Intermediate Hamiltonians for a charge with two screening lengths

In the continuum in three dimensions, H = −½∇² + V(r) in atomic units, with V(r) = −(30e^(−r) + 10e^(−4r))/r. Bound the lowest level E with ℓ = 0 and with ℓ = 1, by splitting off a solvable Coulomb Hamiltonian H₀ and projecting the rest on N functions. Errors, in brackets, are relative to the binding energy.

Bounds are rounded outwards (lower ones down, upper ones up), and the Sturmians' κ and Z in the safe direction. Errors come from the printed numbers.

Write H = H₀ + W with W > 0. By Cauchy–Schwarz, W ≥ Σ|i⟩(B⁻¹)ᵢⱼ⟨j| for any N functions, where Bᵢⱼ = ⟨i|1/W|j⟩. Bazley takes H₀'s lowest eigenstates, so the levels are bounded below by those of an N×N matrix, but capped at the first level of H₀ that is left out. Ritz's upper bound uses ⟨i|W|j⟩ in place of B⁻¹. Integrals and eigenvalues are enclosed in interval arithmetic, and errors are measured from the middle of a validated node count's interval. The tables give that matrix's lowest eigenvalue, the cap, and the resulting bounds.

For ℓ = 0, −733.369182 < E < −733.369181, and the next level is between −141.9023 and −141.9022. The base potential −40/r leaves W = 10(4 − 3e^(−r) − e^(−4r))/r. H₀'s levels begin −800, −200 and −800/9, and its first two reduced radial functions are r e^(−40r) and (1 − 20r)r e^(−20r). In the first, ⟨1/W⟩ ≈ 0.0150189, whose inverse 66.5828 replaces ⟨W⟩ = 7140800/107163 ≈ 66.6349. For N = 2, with normalized functions, B ≈ [[0.0150189, −0.000276444], [−0.000276444, 0.0172668]] and B⁻¹ ≈ [[66.6024, 1.06631], [1.06631, 57.9317]].
N | matrix's lowest | cap | lower | Ritz | lower, next level
1 | −733.4172 | −200 | −733.418 (0.0067%) | −733.3650 (0.00057%) | −200 (41%)
2 | −733.3995 | −800/9 | −733.400 (0.0042%) | −733.3672 (0.00027%) | −142.07 (0.12%)
3 | −733.3960 | −50 | −733.396 (0.0037%) | −733.3676 (0.00022%) | −141.992 (0.063%)
4 | −733.3947 | −32 | −733.395 (0.0035%) | −733.3677 (0.00020%) | −141.974 (0.051%)
6 | −733.3937 | −800/49 | −733.394 (0.0034%) | −733.3678 (0.00019%) | −141.963 (0.043%)

Bound Coulomb states are not complete, but the Sturmians Sₙ, which are r e^(−κr) times Laguerre polynomials orthonormal in the weight 1/r, are. With a base −Z/r, they make H₀ + ½κ² diagonal, with entries κ(n + 1) − Z for n = 0, 1, …. Projecting W on Sₙ/r then proves E ≥ −½κ² if that diagonal plus B⁻¹ is positive, and no omitted entry is negative. Any Z ≥ 40 keeps W positive, and Z is taken about as large as the omitted entries allow. The Ritz column uses its own κ, at which −½κ² is its result. For N = 1, κ = 38.2987 and Z = 76 give the entries −37.7013 and 0.5974, and B⁻¹ ≈ 37.7013011 lifts the first to 1.1×10⁻⁶. For N = 2, κ = 38.2980223 and Z = 114 give the entries −75.7019777, −37.4039554 and 0.8940669. Then B ≈ [[0.013206804248, 0.00019963171181], [0.00019963171181, 0.012946497288]], and the sum [[0.034219923, −1.1678330], [−1.1678330, 39.855022]] has determinant 1.9×10⁻⁶.
N | κ | Z | lower | Sturmian Ritz | time
1 | 38.2987 | 76 | −733.396 (0.0037%) | −731.9 (0.20%) | 40 ms
2 | 38.2980223 | 114 | −733.369257 (0.000010%) | −733.3634 (0.00079%) | 0.1 s
From below, two Sturmians beat the best result with six bound states.

For ℓ = 1, −140.196271 < E < −140.196270, and the next level is between −40.1883 and −40.1882. With the base −40/r, H₀'s levels begin −200, −800/9 and −50, and its first two reduced radial functions are r²e^(−20r) and (1 − 20r/3)r²e^(−40r/3). In the first, ⟨1/W⟩ ≈ 0.0167627, whose inverse 59.6563 replaces ⟨W⟩ ≈ 59.9135. For N = 2, with normalized functions, B ≈ [[0.01676268, −0.0008955978], [−0.0008955978, 0.02058884]] and B⁻¹ ≈ [[59.7953, 2.60105], [2.60105, 48.6831]].
N | matrix's lowest | cap | lower | Ritz | lower, next level
1 | −140.344 | −800/9 | −140.35 (0.11%) | −140.08 (0.083%) | −88.9 (121%)
2 | −140.2723 | −50 | −140.273 (0.055%) | −140.167 (0.021%) | −50.0 (24%)
3 | −140.2556 | −32 | −140.256 (0.043%) | −140.178 (0.013%) | −40.258 (0.17%)
4 | −140.2490 | −200/9 | −140.249 (0.038%) | −140.181 (0.011%) | −40.250 (0.15%)
6 | −140.2436 | −12.5 | −140.244 (0.034%) | −140.184 (0.0088%) | −40.241 (0.13%)

With Sturmians, the entries are κ(n + 2) − Z. For N = 1, κ = 16.763 and Z = 50 give the entries −16.474 and 0.289, and B⁻¹ ≈ 16.4754 lifts the first to 0.0014. For N = 2, κ = 16.7456 and Z = 66 give the entries −32.5088, −15.7632 and 0.9824. Then B ≈ [[0.03056930425, 0.002574090741], [0.002574090741, 0.02885547346]], and the sum [[0.45133770, −2.9402528], [−2.9402528, 19.154559]] has determinant 0.000088.
N | κ | Z | lower | Sturmian Ritz | time
1 | 16.763 | 50 | −140.50 (0.22%) | −135.6 (3.3%) | 50 ms
2 | 16.7456 | 66 | −140.208 (0.0084%) | −139.96 (0.17%) | 0.1 s
3 | 16.744944 | 83 | −140.19658 (0.00022%) | −140.186 (0.0073%) | 0.2 s
From below, two Sturmians beat the best result with six bound states.